An expectation value from energy bounds for a well between two plateaus

(a) A particle on the line has H = −d²/dx² + V with V = −(1/4) tanh³x + 8 tanh²x (ħ²/2m = 1). E₀ is its lowest energy. Enclose ⟨tanh²x⟩₀, the average in the eigenstate of energy E₀.
(b) As in (a), with V = −(1/4) tanh³x + 20 tanh²x.
(c) As in (a), with V = −(1/4) tanh³x + 36 tanh²x.

Bounds are rounded outwards (lower ones down, upper ones up). Gaps and percentages come from the rounded numbers as printed.

(a) Put t = tanh x ∈ (−1, 1), so that t′ = 1 − t² and V = 8t² − t³/4, which tends to 33/4 on the left and 31/4 on the right.

If H + λO ≥ e, then E₀ + λ⟨O⟩₀ ≥ e. With an upper bound on E₀, each sign of λ bounds ⟨O⟩₀ from one side. Here O = t². Take ψ = φ = (sech x)^(12/5), so that ψ′/φ = −12t/5. Averaging over the normalized φ², (n + 24/5)⟨tⁿ⁺¹⟩ = n⟨tⁿ⁻¹⟩, so ⟨t²⟩ = 5/29 and ⟨t³⟩ = 0. Then
  kinetic = ⟨144t²/25⟩ = 144/145
  potential = ⟨−t³/4 + 8t²⟩ = 40/29
and E₀ ≤ 144/145 + 40/29 = 344/145 < 2.373.

For real W(x), integrating ‖ψ′ + Wψ‖² by parts gives H = A†A + U, with A = d/dx + W and U = V + W′ − W². As A†A ≥ 0, H ≥ inf U, and a number lies under U if the difference can be written with no negative term.

With λ = 2/3, V becomes 26t²/3 − t³/4. For W = 39t/16,
  W′ = 39/16 − 39t²/16 and W² = 1521t²/256
  U = −t³/4 + 221t²/768 + 39/16
  U − 39/16 = 221t²/768 − t³/4 = t²(221/768 − t/4) ≥ 0
so H + (2/3)O ≥ 39/16 > 2.437. Hence ⟨O⟩₀ ≥ (39/16 − 344/145)/(2/3) = 453/4640 > 0.097.

With λ = −2/3, V becomes 22t²/3 − t³/4. For W = 11t/5,
  W′ = 11/5 − 11t²/5 and W² = 121t²/25
  U = −t³/4 + 22t²/75 + 11/5
  U − 11/5 = 22t²/75 − t³/4 = t²(22/75 − t/4) ≥ 0
so H − (2/3)O ≥ 11/5 = 2.2. Hence ⟨O⟩₀ ≤ (11/5 − 344/145)/(−2/3) = 15/58 < 0.259.

So 0.097 ≤ ⟨tanh²x⟩₀ ≤ 0.259, a gap of 84% of the observable's standard deviation (0.193). Numerically (uncertified) ⟨tanh²x⟩₀ ≈ 0.1742. On the same scale the lower bound misses it by 40%, and the upper by 44%.

(b) Put t = tanh x ∈ (−1, 1), so that t′ = 1 − t² and V = 20t² − t³/4, which tends to 81/4 on the left and 79/4 on the right.

Take ψ = (1 − t)φ with φ = e^x·sech³x, so that ψ′/φ = 4t² − 4t. Averaging over the normalized φ², (n + 6)⟨tⁿ⁺¹⟩ = n⟨tⁿ⁻¹⟩ + 2⟨tⁿ⟩, so ⟨t⟩ = 1/3, ⟨t²⟩ = 5/21, ⟨t³⟩ = 1/7, ⟨t⁴⟩ = 1/9 and ⟨t⁵⟩ = 5/63. Then
  norm = ⟨t² − 2t + 1⟩ = 5/21 − 2/3 + 1 = 4/7
  kinetic = ⟨16t⁴ − 32t³ + 16t²⟩ = 16/9 − 32/7 + 80/21 = 64/63
  potential = ⟨−t⁵/4 + 41t⁴/2 − 161t³/4 + 20t²⟩ = −5/252 + 41/18 − 23/4 + 100/21 = 80/63
and E₀ ≤ (64/63 + 80/63)/(4/7) = 4.

With λ = 2, V becomes 22t² − t³/4. For W = 67t/16,
  W′ = 67/16 − 67t²/16 and W² = 4489t²/256
  U = −t³/4 + 71t²/256 + 67/16
  U − 67/16 = 71t²/256 − t³/4 = t²(71/256 − t/4) ≥ 0
so H + 2O ≥ 67/16 > 4.187. Hence ⟨O⟩₀ ≥ (67/16 − 4)/2 = 3/32 > 0.093.

With λ = −2, V becomes 18t² − t³/4. For W = 187t/50,
  W′ = 187/50 − 187t²/50 and W² = 34969t²/2500
  U = −t³/4 + 681t²/2500 + 187/50
  U − 187/50 = 681t²/2500 − t³/4 = t²(681/2500 − t/4) ≥ 0
so H − 2O ≥ 187/50 = 3.74. Hence ⟨O⟩₀ ≤ (187/50 − 4)/(−2) = 13/100 = 0.13.

So 0.093 ≤ ⟨tanh²x⟩₀ ≤ 0.130, a gap of 28% of the observable's standard deviation (0.134). Numerically (uncertified) ⟨tanh²x⟩₀ ≈ 0.1111. On the same scale the lower bound misses it by 14%, and the upper by 14%.

(c) Put t = tanh x ∈ (−1, 1), so that t′ = 1 − t² and V = 36t² − t³/4, which tends to 145/4 on the left and 143/4 on the right.

Take ψ = φ = (sech x)^(11/2), so that ψ′/φ = −11t/2. Averaging over the normalized φ², (n + 11)⟨tⁿ⁺¹⟩ = n⟨tⁿ⁻¹⟩, so ⟨t²⟩ = 1/12 and ⟨t³⟩ = 0. Then
  kinetic = ⟨121t²/4⟩ = 121/48
  potential = ⟨−t³/4 + 36t²⟩ = 3
and E₀ ≤ 121/48 + 3 = 265/48 < 5.5209.

With λ = 8, V becomes 44t² − t³/4. For W = 92t/15,
  W′ = 92/15 − 92t²/15 and W² = 8464t²/225
  U = −t³/4 + 56t²/225 + 92/15
  U − 5519/900 = −t³/4 + 56t²/225 + 1/900 = (1 − t)[t²/4 + (1/900)(t + 1)] ≥ 0
so H + 8O ≥ 5519/900 > 6.1322. Hence ⟨O⟩₀ ≥ (5519/900 − 265/48)/8 = 2201/28800 > 0.0764.

With λ = −8, V becomes 28t² − t³/4. For W = 479t/100,
  W′ = 479/100 − 479t²/100 and W² = 229441t²/10000
  U = −t³/4 + 2659t²/10000 + 479/100
  U − 479/100 = 2659t²/10000 − t³/4 = t²(2659/10000 − t/4) ≥ 0
so H − 8O ≥ 479/100 = 4.79. Hence ⟨O⟩₀ ≤ (479/100 − 265/48)/(−8) = 877/9600 < 0.0914.

So 0.0764 ≤ ⟨tanh²x⟩₀ ≤ 0.0914, a gap of 14% of the observable's standard deviation (0.104). Numerically (uncertified) ⟨tanh²x⟩₀ ≈ 0.08305. On the same scale the lower bound misses it by 6.4%, and the upper by 8.0%.